Seven strictly correlated electrons in a Gaussian dot with a dome-shaped core

In the continuous plane, seven electrons have a density ρ that is the sum of a part ∝ (1 − r²/4) for r < 2, holding 1.5, and a part ∝ exp(−r²/25), holding 5.5. Pairs at distance d repel with w = 1/d. V is the least mean repulsion of any plan, a joint distribution of the 7 positions with density ρ.

Bounds on V are rounded outwards (lower ones down, upper ones up), and percentages come from the printed numbers unless stated otherwise.

A first bound uses only ∫r²ρ = 1.5·(4/3) + 5.5·25 = 139.5. As Σ_{i<j} d² = 7Σ|r_i|² − |Σr_i|², the mean d² of the 21 pairs is at most (1/3)·139.5 = 46.5, and since w is falling and convex in d², V is at least 21 times w at that d²: V ≥ 3.07.

Upper bounds. The mean number N(r) within r is 1, 2, … at r = 1.08, 1.71, 2.82, 3.89, 5.03, 6.53. Cut ρ into 1400 thin annuli of equal weight, deal them into 200 equally likely configurations, optimize each one's angles and rotate it at random. Placing electrons at N(r) = t, 1 + t, 2 + t, … for 0 < t < 1 gives V ≤ 4.4063, the zigzag t, 2 − t, 2 + t, 4 − t, 4 + t, … gives 4.3593, and annealing the deal gives 4.3499 (3 s).

Lower bounds. Suppose w ≥ g = u(r) + u(r′) + Σ_{l≤L} K_l(r, r′) cos lθ at all radii and mutual angles θ, where each kernel K_l is positive semidefinite. Summed over all pairs and self-pairs, its term is a sum of squared multipole moments, which average at least those of ρ (zero for l > 0). So V ≥ 6∫ρu + ½∬ρρK₀ − ½Σ∫ρK_l(r, r). A semidefinite program finds g in 18 radial splines, and interval arithmetic checks it everywhere, lowering it slightly where needed. Gaps to the best plan are relative to its repulsion:
L | unknowns | V ≥ | gap | time | g at r = r′ = 3.4
0 | 171 | 3.5756 | 18% | 4 s | 0.147
1 | 342 | 4.2244 | 2.9% | 6 s | 0.203 + 0.069 cos θ
2 | 513 | 4.3309 | 0.44% | 7 s | 0.233 + 0.111 cos θ + 0.025 cos 2θ
3 | 684 | 4.3423 | 0.17% | 7 s | 0.243 + 0.126 cos θ + 0.035 cos 2θ + 0.007 cos 3θ
4 | 855 | 4.3424 | 0.17% | 9 s | 0.243 + 0.125 cos θ + 0.035 cos 2θ + 0.006 cos 3θ
Terms of g under 0.0005 in size are left out.

So 4.3424 ≤ V ≤ 4.3499. What follows is uncertified. In the best plan, multipole fluctuations account for 5% of the unrounded gap (l = 0), 15% (l = 1), 6% (l = 2) and 6% (l = 3). The rest is any other l, w − g on the plan's pairs, and discretization.

The bound's derivative approximates the Kantorovich potential v = δV/δρ; a trap −v would balance the repulsion. The last three columns are averages over the best plan, for an electron at r and for the count within r:
r | N(r) | ρ | v − v(9.1) | r² × outward force | distance to nearest neighbour | count's variance
0.46 | 0.20 | 0.30 | 1.60 | 0.04 | 2.0 | 0.16
0.81 | 0.59 | 0.27 | 1.51 | 0.18 | 2.0 | 0.24
1.2 | 1.19 | 0.22 | 1.39 | 0.47 | 2.0 | 0.17
1.6 | 1.84 | 0.15 | 1.26 | 0.86 | 2.2 | 0.30
2.3 | 2.55 | 0.057 | 1.03 | 1.59 | 2.5 | 0.27
3 | 3.16 | 0.049 | 0.832 | 2.30 | 2.8 | 0.15
3.7 | 3.82 | 0.040 | 0.666 | 3.02 | 3.5 | 0.59
4.4 | 4.46 | 0.032 | 0.526 | 3.58 | 3.8 | 0.31
5.2 | 5.14 | 0.024 | 0.392 | 4.11 | 4.1 | 0.12
6.1 | 5.76 | 0.016 | 0.270 | 4.61 | 4.9 | 0.27
7.4 | 6.38 | 0.0078 | 0.132 | 5.09 | 5.7 | 0.32
9.1 | 6.80 | 0.0026 | 0 | 5.49 | 7.1 | 0.16

How closely the rounded series for g follow w at r = r′ = 3.4:
θ | w | L = 1 | L = 2 | L = 4
15° | 1.127 | 0.270 | 0.362 | 0.398
30° | 0.568 | 0.263 | 0.342 | 0.369
45° | 0.384 | 0.252 | 0.311 | 0.327
60° | 0.294 | 0.238 | 0.276 | 0.282
75° | 0.242 | 0.221 | 0.240 | 0.241
90° | 0.208 | 0.203 | 0.208 | 0.208
105° | 0.185 | 0.185 | 0.183 | 0.185
120° | 0.170 | 0.169 | 0.165 | 0.169
150° | 0.152 | 0.143 | 0.149 | 0.152
180° | 0.147 | 0.134 | 0.147 | 0.147

Each program's dual is a relaxed pair distribution. In any plan 7 + 2⟨Σ_{i<j} cos lθ⟩ is a mean square, but these distributions need to keep it nonnegative only for l ≤ L:
l | L = 1 | L = 2 | L = 4 | plan
1 | 0.3 | 0.1 | 0.1 | 0.2
2 | −28 | 2.0 | 1.4 | 1.0
3 | 21 | −14 | 4 | 5
4 | 31 | 23 | 11 | 22
5 | −9 | −2.0 | 16 | 5
6 | −4 | 15 | 4 | 4

Some of the plan's configurations, as radii and angles from the outermost, with their repulsion before rounding:
8.1 at 0°, 7.0 at 112°, 3.6 at 216°, 3.2 at 298°, 2.2 at 37°, 1.9 at 137°, 0.33 at 275°: repulsion 4.32
6.1 at 0°, 6.0 at 85°, 4.8 at 224°, 2.9 at 148°, 2.8 at 299°, 1.4 at 43°, 0.57 at 221°: repulsion 4.41
6.9 at 0°, 6.1 at 95°, 4.2 at 195°, 3.9 at 281°, 1.7 at 15°, 1.6 at 121°, 0.74 at 248°: repulsion 4.41
9.8 at 0°, 5.1 at 98°, 4.6 at 271°, 3.3 at 185°, 2.4 at 5°, 1.1 at 103°, 0.89 at 266°: repulsion 4.28
10 at 0°, 4.9 at 96°, 4.7 at 268°, 3.3 at 183°, 2.5 at 3°, 1.0 at 99°, 0.93 at 266°: repulsion 4.26